A two-dimensional donor in a disc with a harmonic potential and a Robin wall: Temple and Lehmann bounds

In effective atomic units, H = −½∇² − 1/r + 0.00125r² acts in the 2D continuum region r < 6, with ∂ψ/∂r = −0.25ψ at r = 6. States go as e^(imφ). Enclose E, the second level with m = −1. Levels are counted within that sector.

Bounds, including intermediate ones, are rounded outwards (lower ones down, upper ones up). Gaps and percentages come from the printed numbers.

If E < ρ ≤ E₃, the third level, then (H − E)(H − ρ) ≥ 0. That gives Temple's E ≥ ⟨H⟩ − variance/(ρ − ⟨H⟩) whenever ⟨H⟩ < ρ. A polynomial with two nodes whose local energy Hψ/ψ is proved to exceed 0.586 shows that E₃ does too. Rounding down, take ρ = 0.58.

Put r = 6x and write the radial function as r f(x). On 0 < x < 1,
  Hf = [−25x f″ − 75f′ − (300 − 81x³)f]/(1800x).
The measure is x³ dx, and f needs f′(1) = −(5/2)f(1). The first three basis functions are
  f₁ = 7 − 5x,  Hf₁ = −(23/24)/x + 5/6 + (63/200)x² − (9/40)x³
  f₂ = 9x − 7x²,  Hf₂ = −(3/8)/x − 13/18 + (7/6)x + (81/200)x³ − (63/200)x⁴
  f₃ = 11x² − 9x³,  Hf₃ = −11/9 + (1/24)x + (3/2)x² + (99/200)x⁴ − (81/200)x⁵
i, j | ⟨fᵢ, fⱼ⟩ | ⟨fᵢ, Hfⱼ⟩ | ⟨Hfᵢ, Hfⱼ⟩
1, 1 | 29/12 | −5113/14400 | 5272301/60480000
1, 2 | 29/15 | −53/225 | ≈0.0615433890
2, 2 | 13/8 | −31687/216000 | ≈0.0466968052
1, 3 | 269/168 | −17021/100800 | ≈0.0472560712
2, 3 | 39/28 | −24803/259875 | 23750267/589680000
3, 3 | 49/40 | −75541/1512000 | ≈0.0406681050

The 2×2 secular equation ε² + 0.109325ε − 0.0179501 ≈ 0 has roots −0.19936 and 0.090038 (rounded up), so E ≤ 0.090038. Lehmann's vector, which maximizes the Temple bound, is near
  f = 5f₁ − 7f₂ = 35 − 88x + 49x²,
  Hf = −(13/6)/x + 83/9 − (49/6)x + (63/40)x² − (99/25)x³ + (441/200)x⁴,
with ⟨H⟩ = 45781/508500 ≈ 0.0900 and variance 0.02576. Subtracting 0.02576/0.49 ≈ 0.0526 gives E ≥ 0.0374.
The 3×3 secular equation ε³ − 0.473874ε² − 0.115308ε + 0.00683296 ≈ 0 has roots −0.21403, 0.050051 and 0.63786 (rounded up), so E ≤ 0.050051. Lehmann's vector is near
  f = 4f₁ − 8f₂ + 3f₃ = 28 − 92x + 89x² − 27x³,
  Hf = −(5/6)/x + 49/9 − (221/24)x + (144/25)x² − (207/50)x³ + (801/200)x⁴ − (243/200)x⁵,
with ⟨H⟩ ≈ 0.055338 and variance 0.004450. Subtracting 0.004450/0.5247 ≈ 0.008481 gives E ≥ 0.04685.

More polynomials close the gap, which is given relative to Δ = E₃ − E ≈ 0.538:
functions | Ritz upper | Temple with Ritz's vector | Lehmann lower | gap/Δ | seconds
2 | 0.091 | 0.037 | 0.040 | 0.095 | 0.004
3 | 0.0501 | 0.0449 | 0.0468 | 0.0061 | 0.004
4 | 0.0484782 | 0.0484546 | 0.0484683 | 1.8e-5 | 0.005
5 | 0.04847487 | 0.04847409 | 0.04847456 | 5.8e-7 | 0.006
7 | 0.0484747975 | 0.0484747933 | 0.0484747947 | 5.2e-9 | 0.009

At ρ = 0.58, raising the lower bound from 0.0468 to 0.0484747947 closes 51% of the 3-function gap.

Local-energy bounds on the lowest level at four values of m:
m | lower | upper
0 | −1.99954 | −1.99953
1 | −0.21623 | −0.21622
2 | −0.02507 | −0.02506
3 | 0.12770 | 0.12771
So E lies above the lowest levels of m = 0, 1 and 2, and below every level of m = 3.